Free energy of the spin-½ Heisenberg antiferromagnet in a field on the dual bow-tie lattice with two types of bond at T = 4

The infinite dual bow-tie lattice has sites A, B and C in each cell (x,y). With a bare letter meaning cell 0, the bonds of type 1 are the translates of A–B, A–B(1,0) and A–C(0,−1); those of type 2 are the translates of B–C and B–C(−1,0). Each site has Pauli matrices σ = (X, Y, Z), and H is the sum of σᵢ·σⱼ over bonds of type 1, (1/2) σᵢ·σⱼ over bonds of type 2 and −Zᵢ over sites. Bound f = −T ln tr e^(−H/T) per site.

Bounds are rounded outwards (lower ones down, upper ones up). Gaps and their scale Δ come from the printed numbers, and Δ is rounded up.

Cover the lattice with copies of a tile of N sites. The product of their Gibbs states gives Nf ≤ −T ln tr e^(−H_tile/T) + ⟨cut bonds⟩ (Gibbs–Bogoliubov).

The tile 1 = C(0,−1), 2 = A, 3 = B has these levels, with Sᶻ = ΣZᵢ/2.
total spin 1/2: −4, 0
total spin 3/2: 2
These are without the field, which adds −2 Sᶻ.
The trace is e^(5/4) + e^(3/4) + 2e^(1/4) + 2e^(−1/4) + e^(−3/4) + e^(−5/4) ≈ 10.492, and the cut bonds add 0.0579, so f ≤ −3.1148.

The tile 1 = C(−1,−1), 2 = C(0,−1), 3 = A(−1,0), 4 = B(−1,0), 5 = A, 6 = B, repeated by (2,0) and (0,1), has these levels.
total spin 0: the characteristic polynomial has the factor E³ + 9E² − E − 89, and the levels are −7.585, −3 − 2√3, −4.205, −3 + 2√3, 2.790
total spin 1: the characteristic polynomial has the factor E⁵ + 7E⁴ − 26E³ − 86E² + 89E + 207, and the levels are −8.751, −5, −1 − 2√2, −2.335, −1.458, −1, −1 + 2√2, 1.913, 3.632
total spin 2: the characteristic polynomial has the factor E³ − 3E² − 13E + 31, and the levels are −3.429, −1, 2.078, 3, 4.350
total spin 3: 5
These are without the field, which adds −2 Sᶻ.
With them unrounded, the trace is e^(2.69) + e^(2.19) + e^(1.90) + e^(1.86) + e^(7/4) + … ≈ 120.05, and the cut bonds add 0.0962, so f ≤ −3.1759.

These are the bounds from the tiles found to keep the most squared coupling, with times that leave out that search.
N | bonds kept | f ≤ | time
3 | 2 of 5 | −3.1148 | 0.01 s
6 | 5 of 10 | −3.1759 | 0.02 s
9 | 8 of 15 | −3.1965 | 0.06 s
12 | 11 of 20 | −3.2068 | 2 s

Now order the sites by y, then x, then letter. Give each a shield, a few earlier sites, and let h be its bonds to earlier sites plus its field. By strong subadditivity, f is at least the mean over sites of ⟨h⟩ − T[S(site and shield) − S(shield)]. Each term alone is at least −T ln λmax(R), where R is e^(−h/T) traced over the site.
A has the earlier neighbour C(0,−1), and R has eigenvalues 2.152, 2.434. Its shield then grows by A(−1,0), C(−1,0), C(1,−1), C(2,−1).
B has the earlier neighbours A, C(−1,0), A(−1,0), and R has eigenvalues 2.049, 2.181, 2.261, 2.534, 2.597, 2.789, 3.046, 3.296. Its shield then grows by C(1,−1), C(2,−1).
C has the earlier neighbour B, and R has eigenvalues 2.049, 2.181. Its shield then grows by A, C(1,−1), C(−1,0), C(2,−1).
So −(4/3) ln(2.434 × 3.296 × 2.181) gives f ≥ −3.82. The Markov entropy decomposition instead minimizes that mean over density matrices that agree wherever their images under H's symmetries overlap, with shields grown to k sites. Its gap to the best tiling's f ≤ −3.2068 is given relative to Δ = 0.551, the most that the best lower bound lets f lie below −T ln 2.
k | unknown averages | f ≥ | gap/Δ | time
1 | 41 | −3.4424 | 43% | 0.1 s
2 | 47 | −3.3542 | 27% | 0.1 s
3 | 89 | −3.3312 | 23% | 0.1 s
4 | 341 | −3.3227 | 21% | 0.4 s
5 | 1318 | −3.3226 | 21% | 4 s

These are some uncertified averages in the density matrices that attain those bounds.
average | k = 1 | k = 2 | k = 5
⟨XX⟩ on A, B | −0.353 | −0.293 | −0.279
⟨ZZ⟩ on A, B | −0.333 | −0.275 | −0.263
⟨XX⟩ on A, C(0,−1) | −0.294 | −0.294 | −0.293
⟨ZZ⟩ on A, C(0,−1) | −0.273 | −0.269 | −0.269
⟨XX⟩ on B, C | −0.211 | −0.177 | −0.133
⟨ZZ⟩ on B, C | −0.187 | −0.155 | −0.111
⟨Z⟩ on A | 0.091 | 0.099 | 0.099
⟨Z⟩ on B | 0.104 | 0.110 | 0.113
⟨Z⟩ on C | 0.159 | 0.156 | 0.160

For comparison, the high-temperature series −T ln 2 − (9/4)T⁻¹ + (1/4)T⁻² + (61/96)T⁻³ is no bound. It is set beside the bounds on f here.
T | k = 3 ≥ | tiles ≤ | series
16 | −11.231 | −11.205 | −11.230
8 | −5.825 | −5.772 | −5.821
4 | −3.332 | −3.206 | −3.310
2 | −2.448 | −2.141 | −2.369
1 | −2.341 | −1.786 | −2.058